Heisenberg network of six spins with a staggered mode

With Pauli matrices X, Y, Z, and no cut-off on the quanta, whose energy is the unit,
H = h + a†a + gV(a + a†), g = 0.2,
h = Z₁ + Z₂ + Z₃ + Z₄ + Z₅ + Z₆ + 0.5(X₁X₂ + Y₁Y₂ + Z₁Z₂ + X₁X₄ + Y₁Y₄ + Z₁Z₄ + X₂X₃ + Y₂Y₃ + Z₂Z₃ + X₂X₄ + Y₂Y₄ + Z₂Z₄ + X₂X₅ + Y₂Y₅ + Z₂Z₅ + X₂X₆ + Y₂Y₆ + Z₂Z₆ + X₃X₄ + Y₃Y₄ + Z₃Z₄ + X₄X₅ + Y₄Y₅ + Z₄Z₅ + X₄X₆ + Y₄Y₆ + Z₄Z₆),
V = Z₁ − Z₂ + Z₃ − Z₄ + Z₅ + Z₆.
Enclose the lowest energy E.

Bounds, which may include a small safety margin, are rounded outwards (lower ones down, upper ones up). Gaps come from the printed numbers.

h has the lowest level −7.500. With |A|² = A†A, dropping |a + gV|² leaves h − 0.04V² ≥ −8.510, where
V² = 6 − 2(Z₁Z₂ − Z₁Z₃ + Z₁Z₄ − Z₁Z₅ − Z₁Z₆ + Z₂Z₃ − Z₂Z₄ + Z₂Z₅ + Z₂Z₆ + Z₃Z₄ − Z₃Z₅ − Z₃Z₆ + Z₄Z₅ + Z₄Z₆ − Z₅Z₆).
The bound ignores the commutators
C = [h, V] = 2i(X₁Y₂ − Y₁X₂ + X₁Y₄ − Y₁X₄ − X₂Y₃ + Y₂X₃ − X₂Y₅ + Y₂X₅ − X₂Y₆ + Y₂X₆ + X₃Y₄ − Y₃X₄ − X₄Y₅ + Y₄X₅ − X₄Y₆ + Y₄X₆),
D = [V, C] = −8(X₁X₂ + Y₁Y₂ + X₁X₄ + Y₁Y₄ + X₂X₃ + Y₂Y₃ + X₂X₅ + Y₂Y₅ + X₂X₆ + Y₂Y₆ + X₃X₄ + Y₃Y₄ + X₄X₅ + Y₄Y₅ + X₄X₆ + Y₄Y₆),
C†C = 64 − 8(Z₁Z₂ + Z₁Z₄ + Z₂Z₃ + Z₂Z₅ + Z₂Z₆ + Z₃Z₄ + Z₄Z₅ + Z₄Z₆) + 16(X₁X₃ + Y₁Y₃ + X₁X₅ + Y₁Y₅ + X₁X₆ + Y₁Y₆ + X₃X₅ + Y₃Y₅ + X₃X₆ + Y₃Y₆ + X₅X₆ + Y₅Y₆) + 32(X₂X₄ + Y₂Y₄) − 8(X₁X₂Y₃Y₄ + X₁Y₂Y₃X₄ + Y₁X₂X₃Y₄ + Y₁Y₂X₃X₄ + X₁X₂Y₄Y₅ + X₁Y₂X₄Y₅ + Y₁X₂Y₄X₅ + Y₁Y₂X₄X₅ + X₁X₂Y₄Y₆ + X₁Y₂X₄Y₆ + Y₁X₂Y₄X₆ + Y₁Y₂X₄X₆ + X₂X₃Y₄Y₅ + X₂Y₃Y₄X₅ + Y₂X₃X₄Y₅ + Y₂Y₃X₄X₅ + X₂X₃Y₄Y₆ + X₂Y₃Y₄X₆ + Y₂X₃X₄Y₆ + Y₂Y₃X₄X₆ + X₂Y₄X₅Y₆ + X₂Y₄Y₅X₆ + Y₂X₄X₅Y₆ + Y₂X₄Y₅X₆) + 16(X₁Y₂X₃Y₄ + Y₁X₂Y₃X₄ + X₁Y₂Y₄X₅ + Y₁X₂X₄Y₅ + X₁Y₂Y₄X₆ + Y₁X₂X₄Y₆ + X₂Y₃X₄Y₅ + Y₂X₃Y₄X₅ + X₂Y₃X₄Y₆ + Y₂X₃Y₄X₆ + X₂X₄Y₅Y₆ + Y₂Y₄X₅X₆).

Eigenstates have ⟨[H, Va]⟩ = ⟨(C − V)a − gV²⟩ = 0. Adding cg times this and its adjoint turns the square into |a + g(1 − c)V − gcC|², and leaves h − g²[(1 + c²)V² − c(1 − c)D + c²C†C]. Its lowest level, a lower bound on E for any c, is at least −8.459 at c = 0.03, −8.432 at 0.05, −8.394 at 0.1, −8.396 at 0.15 and −8.440 at 0.2 (near the best of eleven values tried, 20 ms in all). For c = 0.1 the operator is
h − 0.0404V² + 0.0036D − 0.0004C†C.

The adiabatic bound works with the coordinate q = (a + a†)/2 instead. The zero-point energy of an oscillator of frequency κ gives a†a ≥ (1 − κ²)q² − (1 − κ)/2, and what is left can be minimized at each q. The lowest level of h + 0.4qV is concave in q, so it lies above its chords, and its slope is at most 2.4 in size. At q = −1.4, −1.2, …, 1.4 it is at least −6.172, −6.114, −6.261, −6.444, −6.661, −6.912, −7.193, −7.501, −7.831, −8.182, −8.549, −8.929, −9.322, −9.724, −10.134. With κ = 0.2 the worst piece is −7.312 − 2.01q + 0.96q² − 0.4, at q ≈ 1.047, so E ≥ −8.765. A finer and wider grid gives −8.763 at κ = 0.25, and a coherent state at q = 1 gives E ≤ −8.321.

Ritz gives −8.001 with 1 quantum, −8.213 with 2, −8.335 with 4 and −8.349129 with 8. From below, E ≥ x if every 64×64 pivot Fₙ = h + n − x − (n + 1)g²VFₙ₊₁⁻¹V is positive, where a completed square shows Fₙ ≥ n/2 for large n. With that and Ritz at 20 quanta, E is in [−8.3491479, −8.3491478] (0.1 s). Relative to the shift from h's level (≈ 0.849) the gaps are 19% (square), 5.3% (commutator) and 49% (adiabatic).

uncertified means | h | V² | D | C†C
lowest level at c = 0 | −7.43 | 27.08 | 48.67 | 110.81
at c = 0.1 | −7.39 | 27.89 | 46.44 | 112.45
Ritz state, with ⟨a†a⟩ ≈ 0.96 | −7.34 | 28.36 | 44.66 | 118.28

As g varies, with the lower bounds on the left:
g | square | commutator (c) | adiabatic (κ) | E | coherent state
0.05 | −7.559 | −7.548 (0.15) | −7.717 (0.8) | [−7.545, −7.544] | −7.540
0.1 | −7.738 | −7.699 (0.15) | −7.979 (0.55) | [−7.685, −7.684] | −7.671
0.15 | −8.049 | −7.971 (0.15) | −8.312 (0.35) | [−7.942, −7.941] | −7.918
0.2 | −8.510 | −8.394 (0.1) | −8.763 (0.25) | [−8.350, −8.349] | −8.321
0.3 | −9.951 | −9.787 (0.1) | −10.192 (0.1) | [−9.737, −9.736] | −9.711
0.4 | −12.167 | −12.017 (0.05) | −12.438 (0.05) | [−11.963, −11.962] | −11.949